Bazley's bounds for two particles in a three-dimensional trap, with softened dipolar repulsion

Two particles in ℝ³ have H = ½(p₁² + p₂² + r₁² + r₂²) + V in oscillator units, with V = 8/(1 + r³) at distance r. E is the lowest level with relative angular momentum 2 (as for bosons) and an unexcited centre of mass.

Bounds are rounded outwards (lower ones down, upper ones up). Gaps come from the printed numbers.

Write the state as f(r) times the free r² exp(−r²/4). On f, H = 5 + K + V, and means ⟨…⟩ have the weight r⁶ exp(−r²/2). Here Krᵏ = k rᵏ − k(k + 5) rᵏ⁻², so Kr² = −14 + 2r² and Kr⁴ = −36r² + 4r⁴. ⟨Krᵏ⟩ = 0 and ⟨r⟩ = μ = (16/5)√(2/π) ≈ 2.553231 give ⟨r²⟩ = 7, ⟨r³⟩ = 8μ, ⟨r⁴⟩ = 63, ⟨r⁵⟩ = 80μ, ⟨r⁶⟩ = 693, ⟨r⁷⟩ = 960μ, ⟨r⁸⟩ = 9009, ⟨r⁹⟩ = 13440μ and ⟨r¹¹⟩ = 215040μ.

K has eigenfunctions f₀ = 1, f₁ = 1 − (1/7)r² and f₂ = 1 − (2/7)r² + (1/63)r⁴, at 0, 2 and 4, and ⟨f₁²⟩ = ⟨1 − (2/7)r² + (1/49)r⁴⟩ = 1 − 2 + 9/7 = 2/7 and ⟨f₂²⟩ = ⟨1 − (4/7)r² + (50/441)r⁴ − (4/441)r⁶ + (1/3969)r⁸⟩ = 1 − 4 + 50/7 − 44/7 + 143/63 = 8/63. If P projects on the first n, Schwarz's inequality gives Bazley's V ≥ P(PV⁻¹P)⁻¹P. K plus this smaller operator is an n × n matrix with all other levels untouched, so its levels are lower bounds. V⁻¹ = (1 + r³)/8 needs
⟨f₀|1 + r³|f₀⟩ = ⟨1 + r³⟩ = 1 + 8μ
⟨f₀|1 + r³|f₁⟩ = ⟨1 − (1/7)r² + r³ − (1/7)r⁵⟩ = 1 − 1 + 8μ − (80/7)μ = −(24/7)μ
⟨f₁|1 + r³|f₁⟩ = ⟨1 − (2/7)r² + r³ + (1/49)r⁴ − (2/7)r⁵ + (1/49)r⁷⟩ = 2/7 + (232/49)μ
⟨f₀|1 + r³|f₂⟩ = ⟨1 − (2/7)r² + r³ + (1/63)r⁴ − (2/7)r⁵ + (1/63)r⁷⟩ = (8/21)μ
⟨f₁|1 + r³|f₂⟩ = ⟨1 − (3/7)r² + r³ + (25/441)r⁴ − (3/7)r⁵ − (1/441)r⁶ + (25/441)r⁷ − (1/441)r⁹⟩ = −(344/147)μ
⟨f₂|1 + r³|f₂⟩ = ⟨1 − (4/7)r² + r³ + (50/441)r⁴ − (4/7)r⁵ − (4/441)r⁶ + (50/441)r⁷ + (1/3969)r⁸ − (4/441)r⁹ + (1/3969)r¹¹⟩ = 8/63 + (4504/1323)μ.
Normalized, V⁻¹ ≈ [[2.678, −2.047, 0.3412], [−2.047, 5.414, −3.921], [0.3412, −3.921, 8.681]], which is inverted before rounding.
n = 1 gives the level 8/(1 + 8μ) ≈ 0.373 < 2, so E − 5 ≥ 0.373.
For n = 2, inverting and adding K gives [[0.5252, 0.1986], [0.1986, 2.2598]], with lowest eigenvalue 1.3925 − √(0.8673² + 0.1986²) ≈ 0.503 < 4, so E − 5 ≥ 0.502.
For n = 3, inverting and adding K gives [[0.5949, 0.3091, 0.1162], [0.3091, 2.4351, 0.1844], [0.1162, 0.1844, 4.1939]], with lowest eigenvalue 0.542 < 6, so E − 5 ≥ 0.542.

Rayleigh–Ritz in the same functions gives upper bounds. Here are the bounds on E − 5, with gaps relative to V's shift of this level, about 0.566.
n | lower | upper | gap
1 | 0.373 | 0.676 | 54%
2 | 0.502 | 0.579 | 14%
4 | 0.556 | 0.567 | 1.9%
8 | 0.56515 | 0.56564 | 0.087%
16 | 0.5656174 | 0.5656198 | 0.00042%
32 | 0.56561912 | 0.56561957 | 8.0×10⁻⁵%
Inner projections and Rayleigh–Ritz on 16 powers of r, odd ones included (0.12 s), give 0.565619531 ≤ E − 5 ≤ 0.565619558. Altogether 5.565619531 ≤ E ≤ 5.565619558.